Moment bounds for a tetrahedron of two-orbital ions with eight electrons

The cluster has eight orbitals and eight electrons, with model parameters in eV:
- ions A, B, C and D: orbitals a and b at ε = 0, with a raised by 1; U = 2.5, J = 0.5
Each atom has Σ εᵢnᵢ + U Σ nᵢ↑nᵢ↓, plus Kanamori's (U − 5J/2)nᵢnⱼ − 2J Sᵢ·Sⱼ + J(c†ᵢ↑c†ᵢ↓cⱼ↓cⱼ↑ + h.c.) for each pair of its orbitals. The hopping −t Σσ (c†ᵢσ cⱼσ + h.c.) has t = 0.2 for A(a)–B(a), B(a)–C(a), C(a)–D(a), A(a)–D(a), A(a)–C(a) and B(a)–D(a); t = 0.1 for A(b)–B(b), B(b)–C(b), C(b)–D(b), A(b)–D(b), A(b)–C(b) and B(b)–D(b).

E(S) is this finite model's lowest energy with total spin S, measured from 8 eV, the rounded minimum without hopping. Do high-degree operators on single atoms or bilinears between atoms give the better lower bound?

Bounds are rounded outwards (lower ones down, upper ones up, after a tiny safety margin that can shift even round values). Gaps and percentages come from the printed numbers.

Writing n(s) for n electrons with spin s, the interacting atoms have these lowest energies at and near their fillings:
- A, B, C and D: 1(1/2) at 0; 2(0) at 2.382; 2(1) at 2; 3(1/2) at 6

Without hopping, a lowest state has 2(1) on A, 2(1) on B, 2(1) on C and 2(1) on D, at 2 + 2 + 2 + 2. With it, numerical eigenvectors give E(0) ≤ −0.1646, E(1) ≤ −0.1488, E(2) ≤ −0.1184, E(3) ≤ −0.0687 and E(4) ≤ 0.0001. For certified lower bounds we minimize ⟨H⟩ over symmetric moments that make ⟨X†Y⟩ positive semidefinite for X and Y in one list for the whole cluster, in a state annihilated by Σnᵢ − 8 and by the total Sᶻ − S and S⁺. The list always has 1, c, c† and the bilinears within each atom.

One route adds the bilinears between atoms, which gives the D, Q and G conditions. The other makes each interacting atom's density matrix positive, and adds the spin-½ parts of its cubic operators c†cc and quintic ones c†c†ccc, with adjoints, in which just one orbital, a hopping one, appears an odd number of times. For example, with A's orbitals numbered in order, the commutator of c₁↑ with that atom's energy is c₁↑ + 2.5n₁↓c₁↑ + n₂↑c₁↑ + 1.5n₂↓c₁↑ − 0.5S⁻₂c₁↓ + 0.5c†₁↓c₂↓c₂↑. Spin dressing adds Sᶻc↑ + S⁻c↓, with an ion's spin and another atom's hopping electron.

constraints | moments for each S | seconds | E(0) ≥ | E(1) ≥ | E(2) ≥ | gap/|E(0)|
atomic density matrices | 27, 51, 51 | 0.2 | −1.201 | −1.201 | −1.201 | 630%
those + cubic | 55, 107, 107 | 0.5 | −0.333 | −0.300 | −0.225 | 102%
those + cubic + quintic | 115, 227, 227 | 0.5 | −0.295 | −0.276 | −0.2136 | 79%
DQG | 55, 116, 116 | 0.4 | −0.269 | −0.2372 | −0.1709 | 63%
DQG + atomic density matrices | 58, 121, 121 | 0.6 | −0.269 | −0.2372 | −0.1709 | 63%
both routes | 138, 281, 281 | 0.9 | −0.2115 | −0.1925 | −0.1429 | 28%
both + spin dressing | 172, 355, 355 | 1.3 | −0.1717 | −0.1575 | −0.1255 | 4.3%

For the singlet, which hopping takes down to −0.165 eV, the two routes do about equally well. The trial states put the triplet 15.8 meV above the singlet, and the table proves at least 7.1 meV. These are some uncertified optimal moments for S = 0, each rounded on its own, where a hop is Σσ (c†c + h.c.).

mean of | first row | with cubic | DQG | last row | trial state, symmetrized
electrons in A(a) | 1.000 | 0.985 | 0.950 | 0.994 | 1.000
electrons in A(b) | 1.000 | 1.015 | 1.050 | 1.006 | 1.000
spin squared on A | 2.000 | 1.898 | 1.868 | 1.952 | 1.966
hop A(a)–B(a) | 0.667 | 0.394 | 0.318 | 0.227 | 0.214
hop A(b)–B(b) | 0.667 | 0.290 | 0.242 | 0.130 | 0.114
spin product of A and B | −0.667 | −0.633 | −0.623 | −0.651 | −0.655

Scaling every hopping changes the comparison as follows.

S | factor | E(S) ≤ | with cubic | gap | DQG | gap
0 | 0.25 | −0.0104 | −0.0214 | 106% | −0.0169 | 63%
0 | 0.5 | −0.0415 | −0.0849 | 105% | −0.0679 | 64%
0 | 2 | −0.6322 | −1.233 | 95% | −0.994 | 57%
0 | 4 | −2.7128 | −3.647 | 34% | −3.177 | 17%
1 | 0.25 | −0.0093 | −0.0188 | 102% | −0.0147 | 58%
1 | 0.5 | −0.0374 | −0.0750 | 101% | −0.0590 | 58%
1 | 2 | −0.5786 | −1.154 | 99% | −0.929 | 61%
1 | 4 | −2.6784 | −3.492 | 30% | −3.105 | 16%
2 | 0.25 | −0.0072 | −0.0134 | 86% | −0.0103 | 43%
2 | 0.5 | −0.0292 | −0.0545 | 87% | −0.0415 | 42%
2 | 2 | −0.4848 | −0.890 | 84% | −0.731 | 51%
2 | 4 | −2.5439 | −2.904 | 14% | −2.690 | 5.7%